Is there a gap in a chain of 3 species with biased exchange?

Each site of an infinite chain has the states |0⟩, |1⟩, |2⟩, and H = Σhᵢ, where hᵢ acts on 2 consecutive sites as P₁ + P₂ + P₃, with orthogonal projectors on
P₁: |01⟩ − 3|10⟩
P₂: |02⟩ − 4|20⟩
P₃: |12⟩ − 3|21⟩
Bound Δ, the infimum of the positive spectrum over all finite defects and domain walls between zero-energy states.

All bounds are rounded outwards (lower ones down, upper ones up). The percentage after “at least” comes from the printed bounds, and is rounded down.

The moves conserve the counts N(1) and N(2). Up to period 3, the repeating patterns on which no term acts are 0, 1 and 2.

Upper bounds. H maps a finite defect in such patterns only to other shapes and positions of it, and any positive level among these is at least Δ (z is the Bloch phase per step, tried at ±1). A search of hundreds of defects for low levels gave these examples:
- …000 2 000… only hops, in steps of 1. On it 17H = 17 − 4z − 4z⁻¹. At z = 1 this is 9/17.
- …000 1 000… only hops, in steps of 1. On it 10H = 10 − 3z − 3z⁻¹. At z = 1 this is 2/5.

On 3 sites, h₁+h₂ splits the strings on which it acts into connected classes:
001 010 100 (and 3 more with this spectrum): [[1,−3,0], [−3,10,−3], [0,−3,9]]/10, eigenvalues 0, 7/10, 13/10
002 020 200 (and 1 more with this spectrum): [[1,−4,0], [−4,17,−4], [0,−4,16]]/17, eigenvalues 0, 13/17, 21/17
012 021 102 120 201 210: [[34,−51,−51,0,0,0], [−51,163,0,0,−40,0], [−51,0,163,−40,0,0], [0,0,−40,177,0,−51], [0,−40,0,0,177,−51], [0,0,0,−51,−51,306]]/170, characteristic polynomial x(x − 2)(1700x² − 3400x + 1603)², eigenvalues 0, 0.761 (×2), 1.24 (×2), 2

Lower bounds. Let εₘ be the least nonzero level of m consecutive terms with open ends. Terms more than 1 apart commute, so their products are ≥ 0, and ‖h‖ ≤ 1. Squaring the block and adding its translates, as Knabe did, then gives Δ ≥ (mεₘ − 1)/(m − 1). A semidefinite program also finds a γ for which H² − γH splits into positive m-term pieces and positive distant products, so Δ ≥ γ.
m | largest matrix | εₘ ≥ | in the class of | Knabe | unknowns in the program | γ | seconds
2 | 6 | 7/10 | 001 | 2/5 | 3 | 0.400000 | 0.04
3 | 12 | 0.5757 | 0001 | 0.363 | – | not run | 0.01
4 | 30 | 0.5145 | 00001 | 0.352 | – | not run | 0.03
5 | 90 | 0.4803 | 000001 | 0.350 | – | not run | 0.06
6 | 210 | 0.4594 | 0000001 | 0.351 | – | not run | 0.2

A short certificate, checked exactly, is M = {h₁,h₂} + ΣᵢΣ_P aᵢ(P) Pᵢ ≥ 0, where h = ΣP:
projector | a₁, a₂ | 1 − Σa
P₁, P₃ | 3/10, 3/10 | 2/5
P₂ | 1/3, 4/15 | 2/5
The anticommutators have total weight 1 at distance 1, as in H², and farther terms commute and have products ≥ 0. So the translates of M add up to at most H² − (2/5)H, and Δ ≥ 2/5. On each class of connected states on which a term acts, M is
001 010 100 (and 3 more with this spectrum): [[3,−12,9], [−12,48,−36], [9,−36,27]]/100, eigenvalues 0 (×2), 39/50
002 020 200 (and 1 more with this spectrum): [[68,−332,240], [−332,1653,−1300], [240,−1300,1360]]/4335, eigenvalues 0, 0.0478, 0.663
012 021 102 120 201 210: [[408,−702,−702,360,360,0], [−702,2017,459,0,−1600,360], [−702,459,1997,−1520,0,360], [360,0,−1520,2393,459,−3276], [360,−1600,0,459,2713,−3276], [0,360,360,−3276,−3276,11016]]/5100, eigenvalues 0, 0.0358, 0.0564, 0.651, 0.685, …

The certificate meets the last defect's level, so Δ = 2/5 exactly. The level ε₆ exceeds Δ by at least 14%.